Density-matrix bounds for bromoketene (BrCHCO) as O–C1–C2 bends, (8e, 8o)

The model geometry is planar Cs, with these bond lengths in Å: C1–O 1.16; C1–C2 1.32; C2–Br 1.88; C2–H 1.08. Angles: O–C1–C2 180°, Br–C2–C1 120°, H–C2–C1 122°. From there the angle O–C1–C2 is set to θ = 90°, 105°, 120°, 135°, 150°, 165° and 180°, the two arms turning rigidly in the molecular plane, so that the dihedral Br–C2–C1–O is 180°. At each point H is the Coulomb Hamiltonian of 8 electrons in the 8 natural orbitals of a ¹A′ CASSCF/def2-SVP solution, with 24 inner orbitals (18 a′, 6 a″) kept full. This finite model is defined by its integrals in double precision, and its lower bounds say nothing about the continuum.

Orbitals at 165° (Cs labels; main atomic weights):
1 (a′): σ(C1–O, C1–C2); C1 2s 37%, O 2p 37%
2 (a′): σ(C1–O, C1–C2); C1 2p 42%, O 2p 28%
3 (a″): π(C1–C2); C2 2p 62%, C1 2p 35%
4 (a′): in-plane π(C1–O); O 2p 65%, C1 2p 32%
5 (a′): in-plane π*(C1–O); C1 2p 58%, O 2p 32%
6 (a″): π*(C1–O, C1–C2); C1 2p 51%, C2 2p 35%
7 (a′): σ*(C1–O, C1–C2); C1 2s 51%, O 2p 13%, C2 2p 11%
8 (a′): σ*(C1–O, C1–C2); C1 2p 41%, C2 2s 16%, C2 2p 14%, non-valence 10%

E(θ) is H's lowest singlet eigenvalue, in millihartree (mEh) from −2723.102 hartree. The correlation energy will mean its depth below the restricted Hartree–Fock solution of H that is reached from Φ, the closed-shell determinant of these orbitals with most weight in that state. How do the lower bounds hold up along this path, and do MP2 or coupled cluster fall below them?

Energy bounds are rounded outwards (lower ones down, upper ones up), and MP2, CCSD and CCSD(T) energies towards E. The bounds' gaps, and the percentages that follow, come from the printed numbers.

⟨H⟩ is linear in the one- and two-electron density matrices (the moments), so its minimum under conditions that every state obeys is a lower bound, here certified in interval arithmetic. The minimizing moments are called the optimum. With annihilators a, occupations n = a†a and their total N, ⟨B†B⟩ ≥ 0 for any linear combination B of monomials aa (D), a†a† (Q) or a†a (G). For aaa (T1) or a†aa (T2), the three-electron terms cancel in ⟨B†B + BB†⟩ ≥ 0. The moments are spin-invariant, and obey the sum rules ⟨X(N − 8)⟩ = ⟨XS_z⟩ = 0 for X = 1 or a†a.

Full CI gives the trial state Ψ (¹A′), which is numerically exact, so the gaps below are the lower bounds' own slack.
θ | natural occupations | weight of Φ | correlation energy | E ≤
90° | 1.99 1.97 1.92 1.86 0.14 0.08 0.02 0.01 | 0.88 | 152 | 69.342
105° | 1.99 1.97 1.93 1.87 0.14 0.07 0.02 0.02 | 0.88 | 150 | −3.012
120° | 1.99 1.98 1.94 1.89 0.11 0.06 0.02 0.02 | 0.90 | 141 | −52.232
135° | 1.98 1.98 1.94 1.92 0.09 0.05 0.02 0.02 | 0.91 | 132 | −86.144
150° | 1.98 1.98 1.95 1.93 0.07 0.05 0.02 0.01 | 0.92 | 125 | −108.762
165° | 1.98 1.98 1.95 1.94 0.06 0.05 0.02 0.01 | 0.93 | 121 | −121.864
180° | 1.98 1.98 1.95 1.95 0.05 0.05 0.02 0.01 | 0.93 | 120 | −126.127

Lower bounds, with each gap as a share of the correlation energy:
θ | DQ | DQG | DQG+T1 | DQG+T1+T2
90° | −463 (350%) | 48.2 (14%) | 62.02 (4.8%) | 68.511 (0.55%)
105° | −474 (314%) | −22.48 (13%) | −9.34 (4.2%) | −3.693 (0.45%)
120° | −480 (303%) | −69.89 (13%) | −57.64 (3.8%) | −52.791 (0.40%)
135° | −484 (301%) | −102.08 (12%) | −90.80 (3.5%) | −86.618 (0.36%)
150° | −488 (303%) | −123.29 (12%) | −112.88 (3.3%) | −109.185 (0.34%)
165° | −491 (305%) | −135.49 (11%) | −125.66 (3.1%) | −122.261 (0.33%)
180° | −493 (306%) | −139.48 (11%) | −129.82 (3.1%) | −126.515 (0.32%)
mean seconds | 0.4 | 0.7 | 1.5 | 11

Next is the DQG optimum, uncertified. An eigenvalue is the least value of a condition's mean square over B with coefficients of norm 1 (– if above −10⁻⁵).
θ | DQG gap | largest difference from Ψ's occupations | T1 eigenvalue | T2 eigenvalue | gap closed by T1
90° | 21.142 | 0.030 | −0.011 | −0.015 | 65%
105° | 19.468 | 0.027 | −0.0098 | −0.013 | 67%
120° | 17.658 | 0.021 | −0.0086 | −0.011 | 69%
135° | 15.936 | 0.016 | −0.0077 | −0.011 | 71%
150° | 14.528 | 0.012 | −0.0072 | −0.010 | 72%
165° | 13.626 | 0.0088 | −0.0070 | −0.0099 | 72%
180° | 13.353 | 0.0080 | −0.0069 | −0.0098 | 72%

At 90°, where the DQG gap is largest in mEh, Ψ has the leading weights |22220000⟩ 0.878, |22202000⟩ 0.055, |22020200⟩ 0.025 (digits are occupations of that point's natural orbitals, in order). The DQG optimum violates T1, for example on orbitals 3 [π(C1–C2)], 4 [in-plane π(C1–O)], 5 [in-plane π*(C1–O)] and 6 [π*(C1–C2)]. Take B₁ = a₅↑a₃↓a₃↑ and B₂ = a₆↑a₄↓a₃↑ (braces are anticommutators).
rounded mean of | Ψ | DQG
{B₁†, B₁} = n₃↑n₃↓n₅↑ + (1−n₃↑)(1−n₃↓)(1−n₅↑) = 1 − n₃↑ − n₃↓ − n₅↑ + n₃↑n₃↓ + n₃↑n₅↑ + n₃↓n₅↑ | 0.088 | 0.096
{B₂†, B₂} = n₃↑n₄↓n₆↑ + (1−n₃↑)(1−n₄↓)(1−n₆↑) | 0.005 | 0.001
{B₁†, B₂} = [n₃↑ + (1−n₃↑)]a†₃↓a†₅↑a₆↑a₄↓ = a†₃↓a†₅↑a₆↑a₄↓ | −0.015 | −0.025
In the last column the cross term's size exceeds the Cauchy–Schwarz limit √(0.096×0.001) = 0.010. For B = B₁ + 3B₂, ⟨B†B + BB†⟩ = 0.096 + 9×0.001 − 6×0.025 = −0.045, against 0.043 in Ψ. Alone, this 2×2 block gives E ≥ 48.5, closing 1.4% of the gap.

That optimum also violates T2, for example on orbitals 3 [π(C1–C2)], 5 [in-plane π*(C1–O)] and 6 [π*(C1–C2)]. For B = a†₅↓a₆↑a₃↑, {B†, B} = n₃↑(1−n₅↓)n₆↑ + (1−n₃↑)n₅↓(1−n₆↑) = n₅↓ − n₃↑n₅↓ + n₃↑n₆↑ − n₅↓n₆↑ has the mean 0.002 in Ψ, but −0.006 in that optimum. Alone, this inequality gives E ≥ 48.4, closing 0.9% of the gap.

At 165°, Ψ has the leading weights |22220000⟩ 0.929, |22202000⟩ 0.021, |22020200⟩ 0.018. The DQG optimum violates T1, for example on orbitals 2 [σ(C1–O, C1–C2)] and 7, 8 [σ*(C1–O, C1–C2)]. For B = a₈↑a₇↑a₂↑, {B†, B} = n₂↑n₇↑n₈↑ + (1−n₂↑)(1−n₇↑)(1−n₈↑) = 1 − n₂↑ − n₇↑ − n₈↑ + n₂↑n₇↑ + n₂↑n₈↑ + n₇↑n₈↑ has the mean 0.001 in Ψ, but −0.002 in that optimum. Alone, this inequality gives E ≥ −135.02, closing 3.4% of the gap.

That optimum also violates T2, for example on orbitals 1 [σ(C1–O, C1–C2)], 3 [π(C1–C2)] and 4 [in-plane π(C1–O)]. Take B₁ = a†₃↓a₄↑a₁↑ and B₂ = a†₁↓a₄↑a₃↑.
rounded mean of | Ψ | DQG
{B₁†, B₁} = n₁↑(1−n₃↓)n₄↑ + (1−n₁↑)n₃↓(1−n₄↑) = n₃↓ − n₁↑n₃↓ + n₁↑n₄↑ − n₃↓n₄↑ | 0.0226 | 0.0245
{B₂†, B₂} = (1−n₁↓)n₃↑n₄↑ + n₁↓(1−n₃↑)(1−n₄↑) | 0.0047 | −0.0001
{B₁†, B₂} = −[n₄↑ + (1−n₄↑)]a†₁↑a†₁↓a₃↓a₃↑ = −a†₁↑a†₁↓a₃↓a₃↑ | −0.0029 | −0.0075
The last column's −0.0001 for B₂ is already impossible, and the cross term makes it worse. For B = B₁ + 3B₂, ⟨B†B + BB†⟩ = 0.0245 − 9×0.0001 − 6×0.0075 = −0.0214, against 0.0475 in Ψ. Alone, this 2×2 block gives E ≥ −135.47, closing 0.1% of the gap.

At 180°, Ψ has the leading weights |22220000⟩ 0.931, |22202000⟩ 0.020, |22020200⟩ 0.018. The DQG optimum violates T1, for example on orbitals 2 [σ(C1–O, C1–C2)] and 7, 8 [σ*(C1–O, C1–C2)]. For B = a₈↑a₇↑a₂↑, {B†, B} = n₂↑n₇↑n₈↑ + (1−n₂↑)(1−n₇↑)(1−n₈↑) = 1 − n₂↑ − n₇↑ − n₈↑ + n₂↑n₇↑ + n₂↑n₈↑ + n₇↑n₈↑ has the rounded mean 0.000 in Ψ, but −0.003 in that optimum. Alone, this inequality, the better of two tried, gives E ≥ −138.66, closing 6.1% of the gap.

MP2, CCSD (iterated from the CISD amplitudes) and CCSD(T) are floating-point values for the same H, on the restricted Hartree–Fock solution that Φ relaxes to.
θ | HOMO–LUMO gap (hartree) | MP2 | CCSD | CCSD(T)
90° | 0.46 | 103.1 | 71.9 | 70.19
105° | 0.48 | 30.8 | −1.18 | −2.30
120° | 0.52 | −20.8 | −50.80 | −51.66
135° | 0.58 | −57.4 | −84.97 | −85.67
150° | 0.64 | −82.1 | −107.76 | −108.35
165° | 0.70 | −96.4 | −120.97 | −121.48
180° | 0.72 | −101.1 | −125.26 | −125.76
All the values shown lie above the upper bounds, and so above E.

One point's lower bound and another's upper bound enclose E(90°) − E(180°), which the trial energies put at 195.469.
conditions | at least | at most | width over that
DQG | 48.2 − (−126.127) = 174.327 | 69.342 − (−139.48) = 208.822 | 18%
DQG+T1 | 62.02 − (−126.127) = 188.147 | 69.342 − (−129.82) = 199.162 | 5.6%
DQG+T1+T2 | 68.511 − (−126.127) = 194.638 | 69.342 − (−126.515) = 195.857 | 0.62%
DQG+T1 proves that 180° is the lowest of these points in this orbital space, whereas DQG cannot rule out 165°.